Error bounds on the electron repulsion of HPN⁻

HPN⁻ lies in the yz plane, with z pointing from P to N and H on the +y side. It has P–H = 1.63 Å, P–N = 1.55 Å and ∠HPN = 113°. Ĥ is the Coulomb Hamiltonian of 12 electrons (12 more are frozen) in 9 orbitals: 6a′² 7a′² 8a′² 9a′² 2a″² 10a′² of Hartree–Fock (RHF) in aug-cc-pVDZ, and the 3 virtual combinations closest to the STO-3G space. Its rounded integrals define a finite-basis problem, not the continuum one. Energies are in mEh, with totals counted from E(RHF) = −395.703 Eh. The Fock levels are 6a′ −853 (66% on N), 7a′ −458 (56% on P), 8a′ −272 (51% on N), 9a′ −213 (60% on N), 2a″ −161 (57% on P), 10a′ −92 (50% on N), 3a″ 424 (56% on N), 11a′ 574 (58% on P) and 12a′ 808 (62% on P). Percentages are uncertified weights of orbitals on atoms and, below, of vectors in excitations i → a of the RHF determinant (only the largest are listed).

ψ is the lowest of 1316 ¹A′ states (in Cs), and A is the electron repulsion, Σ1/r_ij over pairs of the 12 active electrons (in Eh). Operators are projected on these states. Atomic orbitals are the valence STO-3G functions, projected on the active orbitals and Löwdin-orthogonalized. Enclose ⟨A⟩ in ψ from the means E, a and standard deviations σ, Δ of Ĥ, A in trial states φ: Ritz vectors in the Hartree–Fock determinant's Krylov spaces. A sharp floor under the second level may be used. Bounds are rounded outwards. Widths are taken from the printed bounds; other table entries, intermediate steps and diagnostics use unrounded values.

As an exception, ratios quoted in the text come from the printed numbers. Bounds on sin θ are rounded up, and the worst-case cos θ down.

On the ¹A′ states, verified factorizations give A₋ = 21.47 ≤ A ≤ A₊ = 31.29. The determinant's Δ² = 1.32² is 28% 2a″ → 3a″, 19% 10a′ → 11a′ and 13% 6a′ → 12a′, and its σ² = 359² is 12% 2a″² → 3a″², 10% 6a′ 2a″ → 3a″ 12a′ and 9.6% 9a′ 2a″ → 3a″ 12a′. The second ¹A′ level (54% 2a″ → 3a″), rounded down, is β = 229. A verified Cholesky factorization of Ĥ − β plus a rank-one term proves that only ψ lies below it (this step needs the whole matrix, and is not timed below).

Write ψ = φ cos θ + χ sin θ, with χ ⊥ φ. Any admixture of levels above β adds to the spread of φ's energy, so (Temple, Eckart) tan θ ≤ σ/(β − E), which for Krylov 2 is 152.8/(229 + 75.7): at worst, sin θ = 0.4483 and cos θ = 0.8938. If B ⪰ 0 has mean b in φ, Cauchy–Schwarz gives ⟨B⟩ ≥ ⟨ψ|B|φ⟩²/b ≥ (b cos θ − Δ sin θ)²/b for a positive bracket (Weinhold). Here a = 23.556 and Δ = 1.107. For B = A − 21.47 the bracket is 2.086×0.8938 − 1.107×0.4483 = 1.368, so ⟨A⟩ ≥ 21.47 + 1.368²/2.086 ≈ 22.36. For B = 31.29 − A the bracket is 7.734×0.8938 − 1.107×0.4483 = 6.416, so ⟨A⟩ ≤ 31.29 − 6.416²/7.734 ≈ 25.97.

The same steps for each trial state, with the milliseconds taken to find it, give:
φ | dimension | ms | E | σ | a | Δ | sin θ ≤ | lower | upper
RHF | 1 | <0.1 | 0.0 | 359 | 23.668 | 1.32 | 0.844 | A₋ | 30.12
Krylov 2 | 2 | 2 | −75.7 | 153 | 23.556 | 1.11 | 0.449 | 22.36 | 25.97
Krylov 4 | 4 | 3 | −89.3 | 56.1 | 23.553 | 1.06 | 0.174 | 23.14 | 24.15
Krylov 6 | 6 | 4 | −91.3 | 26.0 | 23.566 | 1.06 | 0.0809 | 23.38 | 23.79
Krylov 8 | 8 | 6 | −91.8 | 12.1 | 23.570 | 1.06 | 0.0378 | 23.48 | 23.67
Krylov 12 | 12 | 8 | −91.9 | 1.86 | 23.571 | 1.07 | 0.00579 | 23.558 | 23.584
Krylov 16 | 16 | 10 | −91.9 | 0.180 | 23.5706 | 1.07 | 0.000561 | 23.5694 | 23.5719
Krylov 24 | 24 | 15 | −91.9 | 0.00343 | 23.570677 | 1.07 | 1.07×10⁻⁵ | 23.570654 | 23.570701

The RHF value, 23.6680994, is first excluded by Krylov 12, and Krylov 24 proves that correlation in this space lowers ⟨A⟩ by 0.097398 to 0.097446 Eh. The width at Krylov 24 is 0.048% of 0.0974, the distance from RHF's 23.6681 to the uncertified true 23.5707.

Diagonalization (uncertified) gives E₀ = −91.89 and ⟨A⟩ = 23.5706761, and locates the slack. For some of the trial states, the table compares the bound on sin θ that an exact E₀ would allow with the true value, and then shows what the error χ is made of and how much it changes ⟨A⟩:
φ | E − E₀ | Eckart's √((E − E₀)/(β − E₀)) | true sin θ | χ | cosine of χ and (A − a)φ | linear term, sin 2θ ⟨χ, Aφ⟩ | ⟨A⟩ − a
Krylov 2 | 16 | 0.23 | 0.15 | 52% doubles | 0.030 | 0.0094 | 0.015
Krylov 4 | 2.6 | 0.090 | 0.072 | 68% singles | 0.11 | 0.017 | 0.018
Krylov 6 | 0.57 | 0.043 | 0.035 | 82% singles | 0.063 | 0.0047 | 0.0049
Krylov 8 | 0.11 | 0.019 | 0.015 | 73% singles | 0.015 | 0.00048 | 0.00059
Krylov 12 | 0.0019 | 0.0025 | 0.0015 | 58% doubles | 0.035 | 0.00011 | 0.00011

At Krylov 4, the bound on sin θ is 2.4 times the truth: it allows for an error only 321 above E₀, while the root-mean-square excitation is 783.

With Krylov 24's sin θ ≤ 1.07×10⁻⁵, other observables are bounded too:
observable | range | RHF | a | Δ | lower | upper
double occupancy of H, n↑n↓ in its atomic 1s orbital | [0, 1] | 0.4684 | 0.429437 | 0.495 | 0.429426 | 0.429448
dipole moment μ_z, Σqz over all charges q, about the centre of nuclear charge (in D) | [−27.8, 32.7] | −1.9443 | −1.89856 | 5.83 | −1.89869 | −1.89843

Varying ∠HPN, with new orbitals, Krylov 24 gives:
∠HPN | β − E | σ | sin θ ≤ | range | a | Δ | lower | upper
90° | 301 | 0.00437 | 1.46×10⁻⁵ | [21.51, 31.25] | 23.816983 | 1.05 | 23.816952 | 23.817014
113° | 321 | 0.00343 | 1.07×10⁻⁵ | [21.47, 31.29] | 23.570677 | 1.07 | 23.570654 | 23.570701
120° | 319 | 0.00365 | 1.15×10⁻⁵ | [21.45, 31.28] | 23.507257 | 1.06 | 23.507233 | 23.507282
140° | 284 | 0.00940 | 3.32×10⁻⁵ | [21.34, 31.22] | 23.34200 | 1.05 | 23.34193 | 23.34208
160° | 205 | 0.0321 | 0.000157 | [21.1, 31.2] | 23.16612 | 1.03 | 23.16579 | 23.16645

So ⟨A⟩ falls at each step from 90° to 160°.